The best constant in an uncertainty relation for ⟨r⁴⟩

(a) For a particle in two dimensions and ħ = 1, let K be the infimum of ⟨p²⟩⟨r⁴⟩^(1/2). Enclose K, and compare it with Heisenberg's 1 for ⟨p²⟩⟨r²⟩.
(b) For a particle in two dimensions and ħ = 1, let K be the infimum of ⟨p²⟩⟨r⁴⟩^(1/2) over states with angular momentum ℓ = 1. Enclose K, and compare it with Heisenberg's 4 for ⟨p²⟩⟨r²⟩.

Bounds are rounded outwards (lower ones down, upper ones up). Gaps and percentages come from the rounded numbers as printed, and a percentage after “at least” is rounded down.

(a) Dilating a state turns ⟨p²⟩ + ⟨r⁴⟩ into ⟨p²⟩/s² + s⁴⟨r⁴⟩. Minimizing over dilations shows that for H = p² + V, with V = r⁴, the lowest energy E₀ satisfies K = (2√3/9)E₀^(3/2). The ground state has no node, so work among radial states. Here ∇²ψ = ψ″ + ψ′/r, with weight r.

For real W(r), integrating ‖ψ′ + Wψ‖² by parts gives H = A†A + U, with A = d/dr + W and U = V + div W − W², where div W = W′ + W/r (it is enough to treat ψ that vanish near r = 0). As A†A ≥ 0, E₀ ≥ inf U, and a number lies under U if the difference can be written with no negative term.

With W = ar, U = r⁴ − a²r² + 2a, and inf U is largest near a = 1.26. For W = 4r/3,
  div W = 8/3 and W² = 16r²/9
  U = r⁴ − 16r²/9 + 8/3
  U − 15/8 = r⁴ − 16r²/9 + 19/24 = (r² − 8/9)² + 1/648 ≥ 0
so E₀ ≥ 15/8 = 1.875. Hence K ≥ (2√3/9)(15/8)^(3/2) = 5√10/16 > 0.988.

With W = br² + ar, U = (1 − b²)r⁴ − 2abr³ − a²r² + 3br + 2a, and inf U is largest near a = 1.08 and b = 0.354. For W = r²/3 + 13r/12,
  div W = r + 13/6 and W² = r⁴/9 + 13r³/18 + 169r²/144
  U = 8r⁴/9 − 13r³/18 − 169r²/144 + r + 13/6
  U − 103/48 = 8r⁴/9 − 13r³/18 − 169r²/144 + r + 1/48 = (r − 1)²(8r²/9 + 25r/24 + 1/48) + r³/72 ≥ 0
so E₀ ≥ 103/48 > 2.145. Hence K ≥ (2√3/9)(103/48)^(3/2) = 103√103/864 > 1.209.

Upper bound. The mean energy of any trial state is at least E₀. The state ψ = e^(−ar²/2) has ⟨rⁿ⁺²⟩/⟨rⁿ⟩ = (n + 2)/(2a), and kinetic energy a. So ⟨H⟩ = a + 2/a², which has a minimum near a = 1.59, and a = 3/2 gives E₀ ≤ 3/2 + 8/9 = 43/18 < 2.389.

A more flexible state does better. Take ψ = (1 + 2r²/3)φ with φ = e^(−7r²/6), so that ψ′/φ = −14r³/9 − r. Averaging over the normalized φ², ⟨rⁿ⁺²⟩/⟨rⁿ⟩ = 3(n + 2)/14, so ⟨r²⟩ = 3/7, ⟨r⁴⟩ = 18/49, ⟨r⁶⟩ = 162/343 and ⟨r⁸⟩ = 1944/2401. Then
  norm = ⟨4r⁴/9 + 4r²/3 + 1⟩ = 8/49 + 4/7 + 1 = 85/49
  kinetic = ⟨196r⁶/81 + 28r⁴/9 + r²⟩ = 8/7 + 8/7 + 3/7 = 19/7
  potential = ⟨4r⁸/9 + 4r⁶/3 + r⁴⟩ = 864/2401 + 216/343 + 18/49 = 3258/2401
and E₀ ≤ (19/7 + 3258/2401)/(85/49) = 115/49 < 2.3470. The same formula turns these into K ≤ (2√3/9)(2.389)^(3/2) < 1.422 and K ≤ (2√3/9)(2.3470)^(3/2) < 1.384.

So 1.209 ≤ K ≤ 1.384, a gap of 13% of K itself. Numerically (uncertified) K ≈ 1.3820. On the same scale the lower bounds 0.988 and 1.209 miss it by 29% and 13%, and the upper bounds 1.422 and 1.384 by 2.9% and 0.14%. Heisenberg's constant 1 is valid but at least 17% too small.

(b) Minimizing over dilations shows that for H = p² + V, with V = r⁴, the lowest energy E₀ with angular momentum ℓ = 1 satisfies K = (2√3/9)E₀^(3/2). Writing ψ = re^(iθ)f(r) makes f a radial function in 4 dimensions, with ∇²f = f″ + 3f′/r and weight r³.

For real W(r), integrating ‖f′ + Wf‖² by parts gives H = A†A + U, with A = d/dr + W and U = V + div W − W², where div W = W′ + 3W/r (it is enough to treat f that vanish near r = 0).

With W = ar, U = r⁴ − a²r² + 4a, and inf U is largest near a = 1.59. For W = 3r/2,
  div W = 6 and W² = 9r²/4
  U = r⁴ − 9r²/4 + 6
  U − 303/64 = r⁴ − 9r²/4 + 81/64 = (r² − 9/8)² ≥ 0
so E₀ ≥ 303/64 > 4.7343. Hence K ≥ (2√3/9)(303/64)^(3/2) = 101√101/256 > 3.9649.

With W = br² + a, U = (1 − b²)r⁴ − 2abr² + 5br − a² + 3a/r, and inf U is largest near a = 0.700 and b = 0.984. For W = 39r²/40 + 29/40,
  div W = 39r/8 + 87/(40r) and W² = 1521r⁴/1600 + 1131r²/800 + 841/1600
  U = 79r⁴/1600 − 1131r²/800 + 39r/8 − 841/1600 + 87/(40r)
  r(U − 77/15) = 79r⁵/1600 − 1131r³/800 + 39r²/8 − 27163r/4800 + 87/40 = (r − 1)²[(r − 3)²(79r/1600 + 77/600) + (1/4)(r − 2)² + r/60 + 1/50] + r⁴/60 + r³/100 ≥ 0
so E₀ ≥ 77/15 > 5.1333. Hence K ≥ (2√3/9)(77/15)^(3/2) = 154√385/675 > 4.4765.

Upper bound. The state f = e^(−ar²/2) has ⟨rⁿ⁺²⟩/⟨rⁿ⟩ = (n + 4)/(2a), and kinetic energy 2a. So ⟨H⟩ = 2a + 6/a², which has a minimum near a = 1.82, and a = 7/4 gives E₀ ≤ 7/2 + 96/49 = 535/98 < 5.460.

A more flexible state does better. Take f = (1 + 3r²/4)φ with φ = e^(−5r²/4), so that f′/φ = −15r³/8 − r. Averaging over the normalized φ², ⟨rⁿ⁺²⟩/⟨rⁿ⟩ = (n + 4)/5, so ⟨r²⟩ = 4/5, ⟨r⁴⟩ = 24/25, ⟨r⁶⟩ = 192/125 and ⟨r⁸⟩ = 384/125. Then
  norm = ⟨9r⁴/16 + 3r²/2 + 1⟩ = 27/50 + 6/5 + 1 = 137/50
  kinetic = ⟨225r⁶/64 + 15r⁴/4 + r²⟩ = 27/5 + 18/5 + 4/5 = 49/5
  potential = ⟨9r⁸/16 + 3r⁶/2 + r⁴⟩ = 216/125 + 288/125 + 24/25 = 624/125
and E₀ ≤ (49/5 + 624/125)/(137/50) = 3698/685 < 5.3986. The same formula turns these into K ≤ (2√3/9)(5.460)^(3/2) < 4.9107 and K ≤ (2√3/9)(5.3986)^(3/2) < 4.8281.

So 4.4765 ≤ K ≤ 4.8281, a gap of 7.3% of K itself. Numerically (uncertified) K ≈ 4.82216. On the same scale the lower bounds 3.9649 and 4.4765 miss it by 18% and 7.2%, and the upper bounds 4.9107 and 4.8281 by 1.8% and 0.12%. Heisenberg's constant 4 is valid but at least 10% too small.